Sharing the field among bonds: the XYZ model in a field on a tree of six sites

Each site has a spin ½ with Pauli matrices X, Y, Z, and a string is a product of these. Enclose the lowest eigenvalue E₀ of
  (a) H = −7X₁X₂ − 2Y₁Y₂ + 2Z₁Z₂ − 10X₂X₃ − 5Y₂Y₃ − Z₂Z₃ − 7X₃X₄ − 2Y₃Y₄ + 2Z₃Z₄ − 7X₃X₅ − 2Y₃Y₅ + 2Z₃Z₅ − 7X₃X₆ − 2Y₃Y₆ + 2Z₃Z₆ − 6Z₁ − 12Z₂ − 24Z₃ − 6Z₄ − 6Z₅ − 6Z₆
  (b) H = 2X₁X₂ − 4X₂X₃ − Y₂Y₃ + 2Z₂Z₃ + 2X₃X₄ − 2Y₃Y₄ + 2Z₃Z₄ + 2X₃X₅ − 2Y₃Y₅ + 2Z₃Z₅ + 2X₃X₆ − 2Y₃Y₆ + 2Z₃Z₆ − 8Z₁ − 2Z₂ − 8Z₃ − Z₄ − Z₅ − Z₆
  (c) H = −3X₁X₂ + Y₁Y₂ − Z₁Z₂ − 3X₂X₃ + 4X₃X₄ − Y₃Y₄ + 4X₃X₅ − Y₃Y₅ + 4X₃X₆ − Y₃Y₆ − 2Z₁ − 4Z₂ − 2Z₃ − 4Z₄ − 4Z₅ − 4Z₆

Bounds are rounded outwards (lower ones down, upper ones up). Percentages come from the rounded numbers as printed.

(a) Giving each term its own lowest eigenvalue, E₀ ≥ −120. On one bond, ZZ = q = ±1 is conserved, so YY = −qXX and the second Z is q times the first. That leaves two anticommuting strings, so xXX + yYY + zZZ with fields −b and −b′ has the lowest level qz − √((x − qy)² + (b + qb′)²), listed below for q = 1 and then −1. Each site's field may be divided among its bonds so as to raise the total. Split H into the left sides of
  −7X₁X₂ − 2Y₁Y₂ + 2Z₁Z₂ − 6Z₁ − 6Z₂ ≥ min(2 − √(5² + 12²), −2 − √(9² + 0²)) = −11
  −10X₂X₃ − 5Y₂Y₃ − Z₂Z₃ − 6Z₂ − 6Z₃ ≥ min(−1 − √(5² + 12²), 1 − √(15² + 0²)) = −14
  −7X₃X₄ − 2Y₃Y₄ + 2Z₃Z₄ − 6Z₃ − 6Z₄ ≥ −11
  −7X₃X₅ − 2Y₃Y₅ + 2Z₃Z₅ − 6Z₃ − 6Z₅ ≥ −11
  −7X₃X₆ − 2Y₃Y₆ + 2Z₃Z₆ − 6Z₃ − 6Z₆ ≥ −11
So E₀ ≥ −58.

Both values of q tie on every bond, as these fields are tuned to make a product state exact. With ⟨Z⟩ = 2/3 and ⟨X⟩ = √5/3 on every site, ⟨H⟩ = −38·(5/9) + 7·(4/9) − 60·(2/3) = −58. The bounds meet, so E₀ = −58.

(b) Term by term, E₀ ≥ −48. Split H into the left sides of
  2X₁X₂ − 8Z₁ ≥ min(−√(2² + 8²), −√(2² + 8²)) = −2√17
  −4X₂X₃ − Y₂Y₃ + 2Z₂Z₃ − 2Z₂ − 5Z₃ ≥ min(2 − √(3² + 7²), −2 − √(5² + 3²)) = −2 − √34
  2X₃X₄ − 2Y₃Y₄ + 2Z₃Z₄ − Z₃ − Z₄ ≥ min(2 − √(4² + 2²), −2 − √(0² + 0²)) = 2 − 2√5
  2X₃X₅ − 2Y₃Y₅ + 2Z₃Z₅ − Z₃ − Z₅ ≥ 2 − 2√5
  2X₃X₆ − 2Y₃Y₆ + 2Z₃Z₆ − Z₃ − Z₆ ≥ 2 − 2√5
So E₀ ≥ 4 − 6√5 − 2√17 − √34 ≥ −23.4936.

For an upper bound, take these blocks side by side (unnormalized, with Z = 1 on ↑):
  7|↑⟩ − |↓⟩ on site 1, with ⟨X₁⟩ = −7/25, ⟨Z₁⟩ = 24/25
  3|↑↑⟩ + 2|↑↓⟩ + 3|↓↑⟩ + |↓↓⟩ on sites 2 and 3, with ⟨X₂⟩ = 22/23, ⟨Z₂⟩ = 3/23, ⟨X₃⟩ = ⟨X₂X₃⟩ = 18/23, ⟨Y₃⟩ = 0, ⟨Z₃⟩ = 13/23, ⟨Y₂Y₃⟩ = 6/23, ⟨Z₂Z₃⟩ = −3/23
  |↑⟩ − |↓⟩ on site 4, with ⟨X₄⟩ = −1, ⟨Y₄⟩ = ⟨Z₄⟩ = 0
  |↑⟩ − |↓⟩ on site 5, with ⟨X₅⟩ = −1, ⟨Y₅⟩ = ⟨Z₅⟩ = 0
  |↑⟩ − |↓⟩ on site 6, with ⟨X₆⟩ = −1, ⟨Y₆⟩ = ⟨Z₆⟩ = 0
A term's mean is the product of its parts' means in the blocks. This gives ⟨H⟩ = 2·(−7/25)·(22/23) − 4·(18/23) − 6/23 + 2·(−3/23) + 2·(18/23)·(−1) + 2·(18/23)·(−1) + 2·(18/23)·(−1) − 8·(24/25) − 2·(3/23) − 8·(13/23) ≤ −21.3460.

Hence −23.4936 ≤ E₀ ≤ −21.3460, a gap of 10% of the trial energy's depth below the spectrum's mean (at 0). Numerically (uncertified) E₀ ≈ −21.5720, so the lower bound has 89% of the slack.

(c) Term by term, E₀ ≥ −43. Split H into the left sides of
  −3X₁X₂ + Y₁Y₂ − Z₁Z₂ − 2Z₁ − (3/2)Z₂ ≥ min(−1 − √(4² + (7/2)²), 1 − √(2² + (1/2)²)) = −1 − √113/2
  −3X₂X₃ − (5/2)Z₂ − (1/2)Z₃ ≥ min(−√(3² + 3²), −√(3² + 2²)) = −3√2
  4X₃X₄ − Y₃Y₄ − (1/2)Z₃ − 4Z₄ ≥ min(−√(5² + (9/2)²), −√(3² + (7/2)²)) = −√181/2
  4X₃X₅ − Y₃Y₅ − (1/2)Z₃ − 4Z₅ ≥ −√181/2
  4X₃X₆ − Y₃Y₆ − (1/2)Z₃ − 4Z₆ ≥ −√181/2
So E₀ ≥ −1 − 3√2 − √113/2 − 3√181/2 ≥ −30.7382.

For an upper bound, start from the state with Z₁ = Z₂ = Z₃ = Z₄ = Z₅ = Z₆ = 1. With c = cos θ and s = sin θ, U = exp(iθG/2) has U†PU = cP + i·sPG if P anticommutes with G. Apply U in turn for
  G = Y₃X₆, c₁ = 4/5, s₁ = 3/5
  G = X₃Y₄, c₂ = 4/5, s₂ = 3/5
  G = X₃Y₅, c₃ = 4/5, s₃ = 3/5
  G = X₁Y₂, c₄ = 4/5, s₄ = −3/5
Only products of the fixed strings have nonzero means in the starting state, so ⟨X₁X₂⟩ = −s₄ = 3/5, ⟨Y₁Y₂⟩ = s₄ = −3/5, ⟨Z₁Z₂⟩ = 1, ⟨X₂X₃⟩ = 0, ⟨X₃X₄⟩ = −s₂ = −3/5, ⟨Y₃Y₄⟩ = c₁s₂c₃ = 48/125, ⟨X₃X₅⟩ = −s₃ = −3/5, ⟨Y₃Y₅⟩ = c₁c₂s₃ = 48/125, ⟨X₃X₆⟩ = −s₁ = −3/5, ⟨Y₃Y₆⟩ = s₁c₂c₃ = 48/125, ⟨Z₁⟩ = ⟨Z₂⟩ = c₄ = 4/5, ⟨Z₃⟩ = c₁c₂c₃ = 64/125, ⟨Z₄⟩ = c₂ = 4/5, ⟨Z₅⟩ = c₃ = 4/5, ⟨Z₆⟩ = c₁ = 4/5. This gives ⟨H⟩ = −3·(3/5) − 3/5 − 1 + 4·(−3/5) − 48/125 + 4·(−3/5) − 48/125 + 4·(−3/5) − 48/125 − 2·(4/5) − 4·(4/5) − 2·(64/125) − 4·(4/5) − 4·(4/5) − 4·(4/5) = −27.176.

Hence −30.7382 ≤ E₀ ≤ −27.176, a gap of 13% of the trial energy's depth below the spectrum's mean (at 0). Numerically E₀ ≈ −27.8458, so the lower bound has 81% of the slack.